Charge transfer with five strictly correlated electrons on 8 sites of a triangular lattice

A finite lattice model has five electrons, at most two per site. Along two unit vectors at 60°, the sites are A (1,0), B (0,1), C (0,2), D (3,0), E (3,1), F (4,1), G (3,2), H (4,2):

   A   D
  B     E F
   C     G H

The gate-screened pair energy 100(1/r − 1/√(r² + 36)) is rounded to w = 84, 42, 34, 23, 18, 14, 13, 11, 9, 9 at squared distances r² = 1, 3, 4, 7, 9, 12, 13, 16, 19, 21. A pair on one site has w = 170. For 0 ≤ x ≤ 1 the mean occupations are ρ = A 0.7, B x, C 0.8, D 1.3 − x, E 0.6, F 0.6, G 0.5, H 0.5. A plan is a mixture of configurations (lists of occupied sites) with these means, and V(x) is the least mean repulsion of any plan.

The pair energies are
    A   B   C   D   E   F   G   H
A 170  84  42  34  23  13  14   9
B     170  84  23  18  11  13   9
C         170  23  23  13  18  11
D             170  84  42  34  23
E                 170  84  84  42
F                     170  84  84
G                         170  84
H                             170

Lower bounds. For a potential u on the sites, let c be the least of repulsion minus summed u over the 504 configurations. Averaging over a plan gives V(x) ≥ c + Σ u_i ρ_i(x), a line of slope u_B − u_D. Each u below is optimal at the stated x, and a configuration that attains c is in brackets.
1. At x = 0, u = (19, 0, 7, 185, 186, 131, 122, 64) has c = 381 − 528 = −147 (ACDEF) and Σuρ = 542.6 − 185x, so V ≥ 395.6 − 185x.
2. At x = 1, u = (31, 59, 24, 0, 76, 56, 57, 6) has c = 395 − 246 = 149 (ABCEF) and Σuρ = 151.6 + 59x, so V ≥ 300.6 + 59x.
3. Lines 1 and 2 cross at x ≈ 0.39, where u = (9, 35, 0, 58, 134, 80, 72, 15) has c = 349 − 251 = 98 (ABDEH) and Σuρ = 253.6 − 23x, so V ≥ 351.6 − 23x.
4. Lines 1 and 3 cross at x ≈ 0.27, where u = (0, 26, 33, 166, 167, 113, 105, 48) has c = 314 − 414 = −100 (ACDEH) and Σuρ = 486.7 − 140x, so V ≥ 386.7 − 140x.
5. Lines 2 and 3 cross at x ≈ 0.62, where u = (25, 53, 18, 20, 96, 50, 51, 0) has c = 395 − 242 = 153 (ABCEF) and Σuρ = 171 + 33x, so V ≥ 324 + 33x.
6. Lines 1 and 4 cross at x ≈ 0.20, where u = (18, 0, 7, 184, 185, 131, 121, 64) has c = 381 − 525 = −144 (ACDEF) and Σuρ = 539.5 − 184x, so V ≥ 395.5 − 184x.
7. Lines 3 and 5 cross at x ≈ 0.49, where u = (9, 35, 0, 52, 128, 80, 66, 15) has c = 349 − 239 = 110 (ABDEH) and Σuρ = 239.2 − 17x, so V ≥ 349.2 − 17x.
8. Lines 5 and 7 cross at x ≈ 0.50, where u = (27, 53, 18, 22, 98, 50, 51, 0) has c = 395 − 246 = 149 (ABCEF) and Σuρ = 176.2 + 31x, so V ≥ 325.2 + 31x.

Upper bounds. At both ends, and wherever the highest line changes, a plan attains it:
x = 0: 0.4 ACDEH + 0.3 CDDFG + 0.1 ACDFG + 0.1 ADEFG + 0.1 ADEFH costs 0.4·314 + 0.3·483 + 0.1·317 + 0.1·496 + 0.1·438 = 395.6.
Lines 1 and 6, x = 0.1: 0.4 ACDEH + 0.2 ACDFG + 0.2 CDDFG + 0.1 ADEFH + 0.1 BDEFG costs 0.4·314 + 0.2·317 + 0.2·483 + 0.1·438 + 0.1·477 = 377.1.
Lines 6 and 4, x = 8.8/44 = 0.2: 0.4 ACDEH + 0.3 ACDFG + 0.1 BDEFG + 0.1 BDEFH + 0.1 CDDFG costs 0.4·314 + 0.3·317 + 0.1·477 + 0.1·420 + 0.1·483 = 358.7.
Lines 4 and 3, x = 35.1/117 = 0.3: 0.4 ACDFG + 0.3 ACDEH + 0.1 BCDEH + 0.1 BDEFG + 0.1 BDEFH costs 0.4·317 + 0.3·314 + 0.1·340 + 0.1·477 + 0.1·420 = 344.7.
Lines 3 and 7, x = 2.4/6 = 0.4: 0.4 ACDFG + 0.2 ACDEH + 0.2 BCDEH + 0.1 ABEFG + 0.1 BDEFH costs 0.4·317 + 0.2·314 + 0.2·340 + 0.1·428 + 0.1·420 = 342.4.
Lines 7 and 8, x = 24/48 = 0.5: 0.4 ACDFG + 0.3 BCDEH + 0.1 ABEFG + 0.1 ABEFH + 0.1 ACDEH costs 0.4·317 + 0.3·340 + 0.1·428 + 0.1·377 + 0.1·314 = 340.7.
Lines 8 and 5, x = 1.2/2 = 0.6: 0.4 ACDFG + 0.3 BCDEH + 0.1 ABCEH + 0.1 ABEFG + 0.1 ABEFH costs 0.4·317 + 0.3·340 + 0.1·345 + 0.1·428 + 0.1·377 = 343.8.
Lines 5 and 2, x = 23.4/26 = 0.9: 0.4 ABCEH + 0.3 BCDFG + 0.1 ABEFG + 0.1 ABEFH + 0.1 ACDFG costs 0.4·345 + 0.3·345 + 0.1·428 + 0.1·377 + 0.1·317 = 353.7.
x = 1: 0.4 ABCEH + 0.3 BCDFG + 0.1 ABCFG + 0.1 ABEFG + 0.1 ABEFH costs 0.4·345 + 0.3·345 + 0.1·376 + 0.1·428 + 0.1·377 = 359.6.
Mixing neighbouring plans attains it in between, so V is exact throughout. Its greatest sag below its end-to-end chord is 40.1, and relative to that the largest gap was 48% with 2 lines, 18% with 3 or 4, 1.4% with 5 or 6 and 0.48% with 7.

At a kink two potentials are optimal, so their difference stops a combination of counts n from fluctuating:
x | slope | in every optimal plan
0.1 | −185 → −184 | n(BCFH) = 2
0.2 | −184 → −140 | 22n(BC) + n(GH) = 23
0.3 | −140 → −23 | 14n(AB) − 25n(D) = −11
0.4 | −23 → −17 | n(DEG) = 2
0.5 | −17 → 31 | 16n(ABC) + 5n(GH) = 37
0.6 | 31 → 33 | n(ADE) = 2
0.9 | 33 → 59 | n(DE) = 1
For any bias b between −140 and −23, V(x) − bx is least at x = 0.3.